Four bosons on a ring with a lattice of two wells

Four bosons (ħ = m = 1) move in the continuum on a ring of circumference 10, with −5 ≤ x ≤ 5, in the potential v(x) = −cos(πx/2.5). They have the Rydberg-dressed repulsion w(r) = 2/[1 + r⁶] along the chord r = (10/π)|sin(πΔx/10)|. E is the lowest level without flux. What does a flux Φ of half a quantum do?

Bounds, including those on w and one-particle levels, are rounded outwards (lower ones down, upper ones up). Gaps come from the printed numbers.

The lowest one-particle levels are:
Φ | orbital | free wavenumber | energy to first order in v | certified at least
0 | 1 | 0 | 0 + 0 | −0.434
0 | 2, 3 | ±(1/5)π | 0.197 + 0 ± 0.500 | −0.419, 0.493
0 | 4, 5 | ±(2/5)π | 0.790 + 0 ± 0 | 0.686, 1.113
½ | 1, 2 | ±(1/10)π | 0.049 + 0 ± 0 | −0.427, −0.427
Dropping w gives E ≥ −4 × 0.434 = −1.736, and w ≥ w(10/π) ≥ 0.001 for each of six pairs raises that to −1.730.

A preliminary trial state gives E ≤ 0.53. Bazley's inequality w ≥ P[P(w + c)⁻¹P]⁻¹P − c holds for any projection P and shift c > 0. If P keeps the orbital products with energy under the cutoff 0.53 + 6c, all others stay at or above 0.53, and a finite matrix gives the bound. Projected singly, the pairs in the orbitals (1,1,1,1), even or odd under exchange, would trade means for harmonic means:
pair | number | ⟨w⟩ | 1/⟨1/(w + 0.15)⟩ − 0.15
(1,1) even | 6 | 0.686 | 0.106
First order is about −1.736 + 6 × 0.686 ≈ 2.380. The cutoff 1.43 keeps 47 states and gives 0.133. The best trial state's main configurations in the first eight orbitals have these uncertified weights.
orbitals | energy | in that matrix's lowest state | in the best trial state
(1,1,1,1) | −4 × 0.434 = −1.736 | 0.3789 | 0.3517
(1,1,2,2) | −2 × 0.434 − 2 × 0.419 = −1.706 | 0.1925 | 0.1585
(2,2,2,2) | −4 × 0.419 = −1.676 | 0.1812 | 0.1475
(1,1,1,5) | −3 × 0.434 + 1.113 = −0.189 | 0.0953 | 0.1161
(1,2,3,4) | −0.434 − 0.419 + 0.493 + 0.686 = 0.326 | 0.0385 | 0.0520
(1,2,2,5) | −0.434 − 2 × 0.419 + 1.113 = −0.159 | 0.0377 | 0.0405
(1,1,3,3) | −2 × 0.434 + 2 × 0.493 = 0.118 | 0.0298 | 0.0318
all others | – | 0.0461 | 0.1019

Rayleigh–Ritz gives upper bounds, and gaps are relative to w's effect, 2.22.
c | cutoff | states | lower | upper | gap | time
0.15 | 1.43 | 47 | 0.13 | 0.59 | 21% | 40 ms
0.5 | 3.53 | 150 | 0.428 | 0.487 | 2.7% | 60 ms
1 | 6.53 | 408 | 0.459 | 0.481 | 0.99% | 0.13 s
2 | 12.53 | 1265 | 0.468 | 0.480 | 0.54% | 0.92 s
So 0.468 ≤ E ≤ 0.480. The trial state has ⟨Σw⟩ ≈ 1.50 and largest natural occupations 2.457, 1.211, 0.153, 0.129.

The same method encloses the other state.
state | bound without w | main orbitals and weight | lower | upper | minus E
lowest level at Φ = ½ | −1.708 | degenerate | 0.495 | 0.508 | [0.015, 0.040]
The flux raises the ground state by between 0.015 and 0.040.

Other repulsions give:
w | ground state at Φ = 0 | at Φ = ½ | shift
0.2/[1 + r⁶] | [−1.43743, −1.43718] | [−1.43041, −1.43016] | [0.00677, 0.00727]
0.5/[1 + r⁶] | [−1.0429, −1.0414] | [−1.0368, −1.0354] | [0.0046, 0.0075]
1/[1 + r⁶] | [−0.4507, −0.4456] | [−0.4411, −0.4360] | [0.0045, 0.0147]
3/[1 + r⁶] | [1.048, 1.091] | [1.099, 1.143] | [0.008, 0.095]